Josephson array at offset charge 1/2 on the honeycomb lattice: moment bootstrap

On the infinite honeycomb lattice, each site has a phase θ and an integer charge n = −i∂/∂θ. A site has 3 neighbours. With ν = n − 1/2 and θ_ij = θ_i − θ_j,
H = ½ Σ ν_i² − (2/3) Σ_⟨ij⟩ cos θ_ij.
Bound the ground-state energy per site, e.

Bounds and proved ranges are rounded outwards (lower ends down, upper ends up). Gaps come from the rounded bounds.

A first lower bound is an uncertainty relation. Let C + iS = (2/3) Σ_j exp i(θ − θ_j) around a site, so that C² + S² ≤ 4. For A = ν − i(0.4)S, A†A ≥ 0 reads ν² ≥ 0.4C − 0.16S². A site's energy is at least ½ν² − ½C ≥ 0.08C² − 0.3C − 0.32, so e ≥ −0.60125. Using instead ν² ≥ 1/4 and C ≤ 2 gives −7/8.

Trial states give the upper bounds −0.340 from a mean-field product with ⟨n⟩ = 0.50 and |⟨exp iθ⟩| = 0.77; −0.354 from a product of clusters of 4 sites.

The bootstrap works with the moments of a large periodic lattice's ground state, which stays a ground state when averaged over the space group, complex conjugation, the global phase and (θ, ν) → (−θ, −ν). Let 1 be a neighbour of site 0, with a prime for another such neighbour, and average over the choices. Products are Weyl-ordered. Then
e = ½⟨ν²⟩ − ⟨cos(θ₀ − θ₁)⟩.
Minimizing this under constraints that the ground state obeys gives a lower bound. For any operators O, the matrix ⟨O†O′⟩ is positive (positivity), and ⟨[H, O]⟩ = 0 (stationarity). As no O can lower the energy, the matrix G(O, O′) = ½⟨O†[H, O′] + O′†[H, O]⟩ is positive too (stability). For example,
⟨[H, ν₀ exp i(θ₀ − θ₁)]⟩ = −1/3 − (2/3)⟨cos(θ₁ − θ₁′)⟩ − ⟨ν₀ν₁ cos(θ₀ − θ₁)⟩ + ⟨ν₀² cos(θ₀ − θ₁)⟩ + (1/3)⟨cos(2θ₀ − 2θ₁)⟩ + (2/3)⟨cos(2θ₀ − θ₁ − θ₁′)⟩ = 0
G(ν, ν) = ⟨cos(θ₀ − θ₁)⟩
G(exp(iθ), exp(iθ)) = 1/2
G(ν exp(iθ), ν exp(iθ)) = 1/8 + (3/2)⟨ν²⟩ + ⟨cos(θ₀ − θ₁)⟩
G(exp(iθ), ν exp(iθ)) = 1/4 + ⟨ν²⟩

The first rung is positivity for the operators 1, ν₀, and ν_j and exp ±iθ_0j for the 3 neighbours j of site 0. Later rungs add stationarity and stability, which grow with the moments in use, and these groups of operators (not counting any that the first rung has):
phases (19 operators): exp iθ within three steps
far (51 operators): ν and exp iθ_ij on bonds with an end within two steps
two-step (18 operators): exp iθ_ik for two-step paths ijk that contain site 0
doubles (36 operators): exp 2iθ_ij on bonds with an end within one step, and exp ±i(θ_ji + θ_jk) for paths ijk that contain site 0
kicks (56 operators): exp iθ_i times 1, ν_i, ν_j or exp iθ_ij on the same bonds
currents (36 operators): ν_i exp ±iθ_ij there
integers: ⟨O†N(N − 1)O′⟩ is positive for phase factors O, as N = n₀ or n₀ + n_j is a whole number
Each dual certificate is checked in interval arithmetic. Its residual is controlled by a priori bounds from ⟨ν²⟩ ≤ 2.3, which holds because e is at most the energy of n = 0.

Each row keeps the earlier constraints. Where there was a choice, the first column shows the gap that each candidate would leave, and the best was taken. Gaps to −0.354 are relative to the best trial state's gain over the state n = 0, which is 1/8 + 0.354 = 0.479.
gap if added | added | moments | largest matrix | e ≥ | gap | seconds (other candidates excluded)
– | first rung | 7 | 11 | −0.520 | 35% | 0.009
phases 35%, far 29%, two-step 28%, doubles 22%, kicks 17%, currents 19%, integers 35%, stationarity 35%, stability 35% | kicks | 76 | 56 | −0.436 | 17% | 0.04
phases 17%, far 16%, two-step 17%, doubles 17%, currents 17%, integers 17%, stationarity 17%, stability 17% | far | 111 | 62 | −0.432 | 16% | 0.09
phases 16%, two-step 16%, doubles 16%, currents 15%, integers 16%, stationarity 16%, stability 16% | currents | 164 | 98 | −0.427 | 15% | 0.2
phases 15%, two-step 15%, doubles 13%, integers 15%, stationarity 14%, stability 13% | doubles | 248 | 134 | −0.416 | 13% | 0.4
phases 13%, two-step 13%, integers 13%, stationarity 13%, stability 11% | stability | 900 | 134 | −0.409 | 11% | 3
phases 11%, two-step 11%, integers 11%, stationarity 11% | two-step | 1033 | 152 | −0.408 | 11% | 3
phases 11%, integers 11%, stationarity 11% | stationarity | 1033 | 152 | −0.407 | 11% | 4
phases 11%, integers 11% | phases | 1083 | 152 | −0.407 | 11% | 4
– | integers | 1292 | 152 | −0.407 | 11% | 5
The last rung has 80 stationarity equations. Its gap is 13% without far, 13% without currents, 12% without stability, 12% without doubles and still 11% without any one of two-step, stationarity, kicks, phases or integers.

Some optimal moments of the first and last rungs follow. They are uncertified, and quantities at an optimum use their unrounded values. Extremizing a moment on the last rung, with the energy held below the best trial state's, proves a range for it. A dash marks a first-rung moment that isn't in e, or a range that wasn't calculated.
moment | first rung | last rung | proved range
⟨ν²⟩ | 0.36 | 0.51 | 0.42 to 0.62
⟨cos(θ₀ − θ₁)⟩ | 0.70 | 0.66 | 0.56 to 0.70
⟨ν₀ν₁⟩ | – | −0.11 | −0.17 to −0.01
⟨cos(2θ₀ − 2θ₁)⟩ | – | 0.200 | –
At the last optimum, G(exp(iθ), ν exp(iθ))² ≤ G(exp(iθ), exp(iθ)) G(ν exp(iθ), ν exp(iθ)) reads 0.762² ≤ 0.500 × 1.56. In all, −0.407 ≤ e ≤ −0.354. Fitted to the last rung's moments, the operator A ≈ ν₀ − 0.53i Σ_j sin θ_0j + 0.081i Σ_j sin 2θ_0j has ⟨A†A⟩ = 0.030 before rounding, against 0.51 for its first term alone, so its square is a nearly tight constraint.

With kicks, far, currents, doubles and stability added, at other Josephson couplings:
factor | e ≥ | trial state's e | ⟨ν²⟩
1/4 | −0.026 | 0.041 | 0.01 to 0.35
1/2 | −0.120 | −0.074 | 0.06 to 0.47
2 | −1.128 | −1.079 | 0.64 to 0.90
4 | −2.74 | −2.62 | 1.02 to 1.28